A characteristic polynomial for Rydberg atoms with blockade on a wheel with five spokes

The bonds ⟨ij⟩ are 1–2, 1–5, 1–6, 2–3, 2–6, 3–4, 3–6, 4–5, 4–6, 5–6. Each atom is 0 or 1 (excited, at energy δ), and bonded atoms are never both excited. Each allowed flip has amplitude −g. Enclose the lowest eigenvalue E₀ for
  (a) g = 1; δ = 2
  (b) g = 2 on site 6 and 1 elsewhere; δ = −1 on site 6 and −3 elsewhere
  (c) g = 1; δ = 0

Bounds are rounded outwards (lower ones down, upper ones up). Percentages come from the rounded numbers as printed.

(a) No off-diagonal element is positive, so by Perron–Frobenius some ground state is nonnegative and has every symmetry. Up to the site permutations (1 2 3 4 5) and (1 2)(3 5), the amplitudes (with their weights) are ψ₁ on 000000 (1), ψ₂ on 100000 (5), ψ₃ on 000001 (1), ψ₄ on 101000 (5). The weight w counts the configurations that share an amplitude. H is symmetric for the squared norm Σ wψ², and ⟨H⟩ = Σ wψ(Hψ)/Σ wψ². On the amplitudes, H acts as
  (Hψ)₁ = −5ψ₂ − ψ₃
  (Hψ)₂ = −ψ₁ + 2ψ₂ − 2ψ₄
  (Hψ)₃ = −ψ₁ + 2ψ₃
  (Hψ)₄ = −2ψ₂ + 4ψ₄
The sums of the principal minors, size by size, are 2 + 2 + 4 = 8; −5 − 1 + 4 + 4 + 8 = 10; −12 − 20 − 4 + 8 = −28; −44. So q(x) = det(x − H) = x⁴ − 8x³ + 10x² + 28x − 44.

Expand about a whole number just below the spectrum: q(−2 + u) = u⁴ − 16u³ + 82u² − 140u + 20. The roots u are real because H is Hermitian, and positive because the signs alternate. With cₖ the coefficient of uᵏ, Σ 1/u = −c₁/c₀ and Σ 1/u² = (c₁² − 2c₀c₂)/c₀², and each sum exceeds the term of the lowest root. Σ 1/u = 7 gives E₀ ≥ −1.8572 (Newton's step), and Σ 1/u² = (140² − 2·20·82)/20² gives E₀ ≥ −2 + 20/√16320 ≥ −1.8435. The quotient of the sums is a weighted mean of the roots, so E₀ ≤ −2 + 140·20/16320 ≤ −1.8284. The trial state ψ = (9, 3, 2, 1) has Hψ = (−17, −5, −5, −2) and ⟨H⟩ = (−153 − 75 − 10 − 10)/(81 + 45 + 4 + 5) = −248/135 ≤ −1.8370.

Hence −1.8435 ≤ E₀ ≤ −1.8370, a gap of 0.35% of the trial energy's depth below the best unsymmetrized configuration (at 0). Numerically (uncertified) E₀ ≈ −1.84317, so the upper bound has 95% of the slack.

(b) Now
  (Hψ)₁ = −5ψ₂ − 2ψ₃
  (Hψ)₂ = −ψ₁ − 3ψ₂ − 2ψ₄
  (Hψ)₃ = −2ψ₁ − ψ₃
  (Hψ)₄ = −2ψ₂ − 6ψ₄
The minors add to −3 − 1 − 6 = −10; −5 − 4 + 3 + 14 + 6 = 14; 17 + 30 + 24 − 14 = 57; −86. So q(x) = x⁴ + 10x³ + 14x² − 57x − 86.

Now q(−8 + u) = u⁴ − 22u³ + 158u² − 409u + 242. Σ 1/u = 409/242 gives E₀ ≥ −7.4084, and Σ 1/u² = (409² − 2·242·158)/242² gives E₀ ≥ −8 + 242/√90809 ≥ −7.1970. Their quotient gives E₀ ≤ −8 + 409·242/90809 ≤ −6.9100. The trial state ψ = (3, 4, 1, 7) has Hψ = (−22, −29, −7, −50) and ⟨H⟩ = (−66 − 580 − 7 − 1750)/(9 + 80 + 1 + 245) = −2403/335 ≤ −7.1731.

Hence −7.1970 ≤ E₀ ≤ −7.1731, a gap of 2.0% of the trial energy's depth below the best unsymmetrized configuration (at −6). Numerically E₀ ≈ −7.1738, so the lower bound has 97% of the slack.

(c) Now
  (Hψ)₁ = −5ψ₂ − ψ₃
  (Hψ)₂ = −ψ₁ − 2ψ₄
  (Hψ)₃ = −ψ₁
  (Hψ)₄ = −2ψ₂
The minors add to 0; −5 − 1 − 4 = −10; 0; 4. So q(x) = x⁴ − 10x² + 4.

Now q(−4 + u) = u⁴ − 16u³ + 86u² − 176u + 100. Σ 1/u = 44/25 gives E₀ ≥ −3.4319, and Σ 1/u² = (176² − 2·100·86)/100² gives E₀ ≥ −4 + 100/√13776 ≥ −3.1481. Their quotient gives E₀ ≤ −4 + 176·100/13776 ≤ −2.7224. The trial state ψ = (9, 5, 3, 3) has Hψ = (−28, −15, −9, −10) and ⟨H⟩ = (−252 − 375 − 27 − 150)/(81 + 125 + 9 + 45) = −201/65 ≤ −3.0923.

Hence −3.1481 ≤ E₀ ≤ −3.0923, a gap of 1.8% of the trial energy's depth below the best unsymmetrized configuration (at 0). Numerically E₀ ≈ −3.0956, so the lower bound has 94% of the slack.